Order of two Bloch levels at M in a hexagonal lattice with plane group p6

A particle in the infinite continuum has H = −∇² + V, with

V = −0.2 C₁ − 0.2 C₂ + 0.2 C₃
C₁ = cos 2x + cos 2y + cos(2x − 2y)
C₂ = cos(3x − y) + cos(2x − 3y) + cos(x + 2y)
C₃ = cos(3x − 2y) + cos(2x + y) + cos(x − 3y)

The coordinates are the phases bᵢ·r of the cell's reciprocal basis, so ∇² = ∂x² + ∂x∂y + ∂y², with energies in units of ħ²b₁²/2m. Reciprocal vectors G = (h, j) have integer entries, and |G|² = h² + hj + j².

At Bloch vector k = (1/2, 0), sector A is odd under (x, y) → (−x, −y). Sector B is even under (−x, −y). Bound their lowest levels, E_A and E_B, and Δ = E_B − E_A.

Bounds are rounded outwards (lower ones down, upper ones up), and each term in a sum's upper bound is rounded up. Percentages, and bounds on Δ for this V, come from the printed numbers.

Term by term V ≥ −(0.2×3 + 0.2×3 + 0.2×3) = −1.8, and subdividing the cell proves V ≥ v = −0.882.

Sector A has symmetrized waves of kinetic energy 0.25, 0.75, 1.75, …, of which 16 are needed.

function | kinetic energy t | mean square
f₁ = sin(x/2) | 0.25 | 1/2
f₂ = sin(3x/2) | 2.25 | 1/2
f₃ = sin(3x/2 − 2y) | 3.25 | 1/2
f₄ = sin(x/2 − 2y) | 3.25 | 1/2
f₅ = sin(5x/2 − y) | 4.75 | 1/2
f₆ = sin(3x/2 + y) | 4.75 | 1/2
f₇ = sin(5x/2 − 2y) | 5.25 | 1/2
f₈ = sin(x/2 + 2y) | 5.25 | 1/2
f₉ = sin(5x/2) | 6.25 | 1/2
f₁₀ = sin(3x/2 − 3y) | 6.75 | 1/2
f₁₁ = sin(5x/2 − 3y) | 7.75 | 1/2
f₁₂ = sin(x/2 − 3y) | 7.75 | 1/2
f₁₃ = sin(7x/2 − 2y) | 9.25 | 1/2
f₁₄ = sin(3x/2 + 2y) | 9.25 | 1/2
f₁₅ = sin(7x/2 − y) | 9.75 | 1/2
f₁₆ = sin(5x/2 + y) | 9.75 | 1/2

C₁f₁ = −(1/2) f₂ − (1/2) f₃ + (1/2) f₄ + (1/2) f₇ + (1/2) f₈ + (1/2) f₉
C₂f₁ = −(1/2) f₅ − (1/2) f₈ − (1/2) f₁₀ + (1/2) f₁₁ + (1/2) f₁₄ + (1/2) f₁₅
C₃f₁ = −(1/2) f₆ − (1/2) f₇ + (1/2) f₁₀ − (1/2) f₁₂ + (1/2) f₁₃ + (1/2) f₁₆
Vf₁ = 0.1 f₂ + 0.1 f₃ − 0.1 f₄ + 0.1 f₅ − 0.1 f₆ − 0.2 f₇ − 0.1 f₉ + 0.2 f₁₀ − 0.1 f₁₁ − 0.1 f₁₂ + 0.1 f₁₃ − 0.1 f₁₄ − 0.1 f₁₅ + 0.1 f₁₆

So f₁ has energy θ = 0.25, and squared couplings (after normalization) w₂ = 0.1² = 0.01, w₃ = 0.1² = 0.01, w₄ = 0.1² = 0.01, w₅ = 0.1² = 0.01, w₆ = 0.1² = 0.01, w₇ = 0.2² = 0.04, w₉ = 0.1² = 0.01, w₁₀ = 0.2² = 0.04, w₁₁ = 0.1² = 0.01, w₁₂ = 0.1² = 0.01, w₁₃ = 0.1² = 0.01, w₁₄ = 0.1² = 0.01, w₁₅ = 0.1² = 0.01 and w₁₆ = 0.1² = 0.01. Orthogonal to f₁, H ≥ t + v ≥ 0.75 − 0.882 = −0.132. By the Schur complement, any E below −0.132 with Σ w/(t + v − E) ≤ θ − E is a lower bound. At E = −0.14 the sum is 0.01/1.508 + 0.02/2.508 + 0.02/4.008 + 0.04/4.508 + 0.01/5.508 + 0.04/6.008 + 0.02/7.008 + 0.02/8.508 + 0.02/9.008 ≤ 0.007 + 0.008 + 0.005 + 0.009 + 0.002 + 0.007 + 0.003 + 0.003 + 0.003 = 0.047, and θ − E = 0.39, so E_A ≥ −0.14. Temple's inequality gives nothing from f₁, since −0.132, the bound on the sector's second level, doesn't exceed θ. V averages 0 in f₇, so f₁ + u f₇ has energy (0.25 − 0.4 u + 5.25 u²)/(1 + u²), and u = 0.04 gives E_A ≤ 0.25.

Sector B starts at t = 0.25, 0.75, 1.75, …, of which 16 are needed.

function | t | mean square
g₁ = cos(x/2) | 0.25 | 1/2
g₂ = cos(3x/2) | 2.25 | 1/2
g₃ = cos(3x/2 − 2y) | 3.25 | 1/2
g₄ = cos(x/2 − 2y) | 3.25 | 1/2
g₅ = cos(5x/2 − y) | 4.75 | 1/2
g₆ = cos(3x/2 + y) | 4.75 | 1/2
g₇ = cos(5x/2 − 2y) | 5.25 | 1/2
g₈ = cos(x/2 + 2y) | 5.25 | 1/2
g₉ = cos(5x/2) | 6.25 | 1/2
g₁₀ = cos(3x/2 − 3y) | 6.75 | 1/2
g₁₁ = cos(5x/2 − 3y) | 7.75 | 1/2
g₁₂ = cos(x/2 − 3y) | 7.75 | 1/2
g₁₃ = cos(7x/2 − 2y) | 9.25 | 1/2
g₁₄ = cos(3x/2 + 2y) | 9.25 | 1/2
g₁₅ = cos(7x/2 − y) | 9.75 | 1/2
g₁₆ = cos(5x/2 + y) | 9.75 | 1/2

C₁g₁ = (1/2) g₂ + (1/2) g₃ + (1/2) g₄ + (1/2) g₇ + (1/2) g₈ + (1/2) g₉
C₂g₁ = (1/2) g₅ + (1/2) g₈ + (1/2) g₁₀ + (1/2) g₁₁ + (1/2) g₁₄ + (1/2) g₁₅
C₃g₁ = (1/2) g₆ + (1/2) g₇ + (1/2) g₁₀ + (1/2) g₁₂ + (1/2) g₁₃ + (1/2) g₁₆
Vg₁ = −0.1 g₂ − 0.1 g₃ − 0.1 g₄ − 0.1 g₅ + 0.1 g₆ − 0.2 g₈ − 0.1 g₉ − 0.1 g₁₁ + 0.1 g₁₂ + 0.1 g₁₃ − 0.1 g₁₄ − 0.1 g₁₅ + 0.1 g₁₆

Here θ = 0.25, and w₂ = 0.1² = 0.01, w₃ = 0.1² = 0.01, w₄ = 0.1² = 0.01, w₅ = 0.1² = 0.01, w₆ = 0.1² = 0.01, w₈ = 0.2² = 0.04, w₉ = 0.1² = 0.01, w₁₁ = 0.1² = 0.01, w₁₂ = 0.1² = 0.01, w₁₃ = 0.1² = 0.01, w₁₄ = 0.1² = 0.01, w₁₅ = 0.1² = 0.01 and w₁₆ = 0.1² = 0.01. E must stay below 0.75 − 0.882 = −0.132. At E = −0.14 the sum is 0.01/1.508 + 0.02/2.508 + 0.02/4.008 + 0.04/4.508 + 0.01/5.508 + 0.02/7.008 + 0.02/8.508 + 0.02/9.008 ≤ 0.007 + 0.008 + 0.005 + 0.009 + 0.002 + 0.003 + 0.003 + 0.003 = 0.040, and θ − E = 0.39, so E_B ≥ −0.14. Temple fails, as −0.132 ≤ θ. V averages 0 in g₈, so g₁ + u g₈ has energy (0.25 − 0.4 u + 5.25 u²)/(1 + u²), and u = 0.04 gives E_B ≤ 0.25.

So far −0.39 ≤ Δ ≤ 0.39, which leaves the order open. Now let P project on a sector's n functions of least kinetic energy, listed above or not. Ritz's upper bound ignores the rest. Schur's lower bound keeps the couplings to them, but lowers V to −0.882 among them. Aronszajn's lowers W = V + 0.882 ≥ 0 to WP(PWP)⁻¹PW, and also bounds the second level, which Temple's inequality needs.

sector | n | Ritz (upper) | Schur | Aronszajn | Temple | (upper − best lower)/splitting | time
A | 1 | 0.25 | −0.14 | −0.14 | no bound | 5737% | 3 ms
A | 4 | 0.250 | 0.200 | 0.203 | −0.212 | 691% | 3 ms
A | 9 | 0.233 | 0.206 | 0.207 | −0.104 | 382% | 4 ms
A | 21 | 0.209819 | 0.209750 | 0.209751 | 0.207393 | 1.0% | 5 ms
A | 48 | 0.2097565 | 0.2097537 | 0.2097537 | 0.2096043 | 0.041% | 8 ms
A | 106 | 0.20975384 | 0.20975383 | 0.20975383 | 0.20975382 | 0.00015% | 19 ms
B | 1 | 0.25 | −0.14 | −0.14 | no bound | 5737% | 3 ms
B | 4 | 0.250 | 0.207 | 0.209 | −0.109 | 603% | 3 ms
B | 9 | 0.234 | 0.213 | 0.214 | 0.000 | 294% | 3 ms
B | 21 | 0.216602 | 0.216549 | 0.216550 | 0.214883 | 0.76% | 4 ms
B | 48 | 0.2165536 | 0.2165523 | 0.2165523 | 0.2164789 | 0.019% | 7 ms
B | 106 | 0.21655237 | 0.21655236 | 0.21655236 | 0.21655236 | 0.00015% | 17 ms

Hence 0.00679852 ≤ Δ ≤ 0.00679854, and A is lower. Among all the levels at this k (uncertified), E_A is band 1 and E_B is band 2.

First-order perturbation theory gives Δ = 0, missing the splitting. Second order gives 0.25 − 0.01/2 − 0.02/3 − 0.02/4.5 − 0.04/5 − 0.01/6 − 0.04/6.5 − 0.02/7.5 − 0.02/9 − 0.02/9.5 ≈ 0.211074 for A, which is provably too high, by about 19% of |Δ|. For B it gives 0.25 − 0.01/2 − 0.02/3 − 0.02/4.5 − 0.04/5 − 0.01/6 − 0.02/7.5 − 0.02/9 − 0.02/9.5 ≈ 0.217228, which is provably too high, by about 9.9% of |Δ|.

By Hellmann–Feynman, ⟨C⟩ is a level's slope in that term's amplitude. Every term has mean 0 in f₁ and g₁. The means in the converged states are uncertified, and the last column is proved.

term | mean in state A | in state B | Δ without the term
C₁ | 0.19 | 0.19 | [0.00599, 0.00600]
C₂ | 0.09 | 0.10 | [0.00897, 0.00898]
C₃ | −0.13 | −0.05 | [−0.0107, −0.0106]

Removing C₃ reverses the order.